A ferromagnet with one antiferromagnetic bond on a graph of eight sites and twelve bonds

For spins ½, Dᵢⱼ = 1/4 − Sᵢ·Sⱼ projects a pair on its singlet. Up to which K is the polarized state, of energy 0, a ground state?
  (a) H = D₁₂ + D₁₃ + D₁₄ + D₂₅ + D₂₆ + D₃₇ + D₃₈ + D₄₆ + D₄₈ + D₅₆ + D₅₇ − K·D₇₈
  (b) H = D₁₂ + D₁₃ + D₂₅ + 3D₂₆ + D₃₇ + 3D₃₈ + D₄₆ + D₄₈ + D₅₆ + D₅₇ + D₇₈ − K·D₁₄
  (c) H = 2D₁₂ + 2D₁₃ + D₁₄ + D₂₅ + D₂₆ + D₃₇ + D₃₈ + 2D₄₆ + 2D₄₈ + D₅₆ + D₅₇ − K·D₇₈

Bounds are rounded outwards (lower ones down, upper ones up).

(a) By the octopus inequality of Caputo, Liggett and Richthammer, a star of positive couplings obeys Σᵢ JᵢDₖᵢ ≥ Σ JᵢJⱼDᵢⱼ/ΣJ, summed over the pairs of its ends, just as a star of conductances equals a mesh. Remove sites 1, 5, 6, 2, 3 and 4 in turn:
  D₁₂ + D₁₃ + D₁₄ ≥ (1/3)D₂₃ + (1/3)D₂₄ + (1/3)D₃₄
  D₂₅ + D₅₆ + D₅₇ ≥ (1/3)D₂₆ + (1/3)D₂₇ + (1/3)D₆₇, making (4/3)D₂₆
  (4/3)D₂₆ + D₄₆ + (1/3)D₆₇ ≥ (1/2)D₂₄ + (1/6)D₂₇ + (1/8)D₄₇, making (5/6)D₂₄ and (1/2)D₂₇
  (1/3)D₂₃ + (5/6)D₂₄ + (1/2)D₂₇ ≥ (1/6)D₃₄ + (1/10)D₃₇ + (1/4)D₄₇, making (1/2)D₃₄, (11/10)D₃₇ and (3/8)D₄₇
  (1/2)D₃₄ + (11/10)D₃₇ + D₃₈ ≥ (11/52)D₄₇ + (5/26)D₄₈ + (11/26)D₇₈, making (61/104)D₄₇ and (31/26)D₄₈
  (61/104)D₄₇ + (31/26)D₄₈ ≥ (1891/4810)D₇₈, making (151/185)D₇₈
So H ≥ (151/185 − K)D₇₈, whatever the number of flipped spins.

One flipped spin with amplitudes cᵢ has 2⟨ψ|Dᵢⱼ|ψ⟩ = (cᵢ − cⱼ)². Take the network's voltages, in reverse order: c₇ = 185, c₈ = 0,
  c₄ = (124c₈ + 61c₇)/185 = 61
  c₃ = (11c₇ + 10c₈ + 5c₄)/26 = 90
  c₂ = (2c₃ + 5c₄ + 3c₇)/10 = 104
  c₆ = (4c₂ + 3c₄ + c₇)/8 = 98
  c₅ = (c₂ + c₆ + c₇)/3 = 129
  c₁ = (c₂ + c₃ + c₄)/3 = 85
Then 2⟨ψ|H|ψ⟩ = 19² + 5² + 24² + 25² + 6² + 95² + 90² + 37² + 61² + 31² + 56² − 185²K = 27935 − 34225K. The threshold is exactly K = 151/185 ≈ 0.8162.

Subtracting the mean of c leaves this unchanged, and makes the squared norm 90332 − 752²/8 = 19644. At K = 1, then, the ground-state energy is at least 151/185 − 1 = −34/185 ≥ −0.1838 and at most (27935 − 34225)/(2·19644) ≤ −0.1600. Numerically (uncertified) it is −0.163.

(b) Remove sites 2, 3, 5, 6, 7 and 8 in turn:
  D₁₂ + D₂₅ + 3D₂₆ ≥ (1/5)D₁₅ + (3/5)D₁₆ + (3/5)D₅₆, making (8/5)D₅₆
  D₁₃ + D₃₇ + 3D₃₈ ≥ (1/5)D₁₇ + (3/5)D₁₈ + (3/5)D₇₈, making (8/5)D₇₈
  (1/5)D₁₅ + (8/5)D₅₆ + D₅₇ ≥ (4/35)D₁₆ + (1/14)D₁₇ + (4/7)D₆₇, making (5/7)D₁₆ and (19/70)D₁₇
  (5/7)D₁₆ + D₄₆ + (4/7)D₆₇ ≥ (5/16)D₁₄ + (5/28)D₁₇ + (1/4)D₄₇, making (9/20)D₁₇
  (9/20)D₁₇ + (1/4)D₄₇ + (8/5)D₇₈ ≥ (9/184)D₁₄ + (36/115)D₁₈ + (4/23)D₄₈, making (133/368)D₁₄, (21/23)D₁₈ and (27/23)D₄₈
  (21/23)D₁₈ + (27/23)D₄₈ ≥ (189/368)D₁₄, making (7/8)D₁₄
So H ≥ (7/8 − K)D₁₄.

The voltages are c₁ = 16, c₄ = 0,
  c₈ = (9c₄ + 7c₁)/16 = 7
  c₇ = (32c₈ + 9c₁ + 5c₄)/46 = 8
  c₆ = (7c₄ + 5c₁ + 4c₇)/16 = 7
  c₅ = (8c₆ + 5c₇ + c₁)/14 = 8
  c₃ = (c₁ + c₇ + 3c₈)/5 = 9
  c₂ = (c₁ + c₅ + 3c₆)/5 = 9
Then 2⟨ψ|H|ψ⟩ = 7² + 7² + 1² + 3·2² + 1² + 3·2² + 7² + 7² + 1² + 1² − 16²K = 224 − 256K. The threshold is exactly K = 7/8 = 0.875.

The squared norm becomes 644 − 64²/8 = 132. At K = 1, then, the ground-state energy is at least 7/8 − 1 = −1/8 = −0.125 and at most (224 − 256)/(2·132) = −4/33 ≤ −0.1212. Numerically it is −0.1213.

(c) Remove sites 1, 5, 6, 2, 3 and 4 in turn:
  2D₁₂ + 2D₁₃ + D₁₄ ≥ (4/5)D₂₃ + (2/5)D₂₄ + (2/5)D₃₄
  D₂₅ + D₅₆ + D₅₇ ≥ (1/3)D₂₆ + (1/3)D₂₇ + (1/3)D₆₇, making (4/3)D₂₆
  (4/3)D₂₆ + 2D₄₆ + (1/3)D₆₇ ≥ (8/11)D₂₄ + (4/33)D₂₇ + (2/11)D₄₇, making (62/55)D₂₄ and (5/11)D₂₇
  (4/5)D₂₃ + (62/55)D₂₄ + (5/11)D₂₇ ≥ (248/655)D₃₄ + (20/131)D₃₇ + (310/1441)D₄₇, making (102/131)D₃₄, (151/131)D₃₇ and (52/131)D₄₇
  (102/131)D₃₄ + (151/131)D₃₇ + D₃₈ ≥ (2567/8384)D₄₇ + (17/64)D₄₈ + (151/384)D₇₈, making (45/64)D₄₇ and (145/64)D₄₈
  (45/64)D₄₇ + (145/64)D₄₈ ≥ (1305/2432)D₇₈, making (53/57)D₇₈
So H ≥ (53/57 − K)D₇₈.

The voltages are c₇ = 114, c₈ = 0,
  c₄ = (29c₈ + 9c₇)/38 = 27
  c₃ = (151c₇ + 131c₈ + 102c₄)/384 = 52
  c₂ = (44c₃ + 62c₄ + 25c₇)/131 = 52
  c₆ = (4c₂ + 6c₄ + c₇)/11 = 44
  c₅ = (c₂ + c₆ + c₇)/3 = 70
  c₁ = (2c₂ + 2c₃ + c₄)/5 = 47
Then 2⟨ψ|H|ψ⟩ = 2·5² + 2·5² + 20² + 18² + 8² + 62² + 52² + 2·17² + 2·27² + 26² + 44² − 114²K = 12084 − 12996K. The threshold is exactly K = 53/57 ≈ 0.9298.

The squared norm becomes 28178 − 406²/8 = 15147/2. At K = 1, then, the ground-state energy is at least 53/57 − 1 = −4/57 ≥ −0.0702 and at most (12084 − 12996)/(2·(15147/2)) = −304/5049 ≤ −0.0602. Numerically it is −0.0605.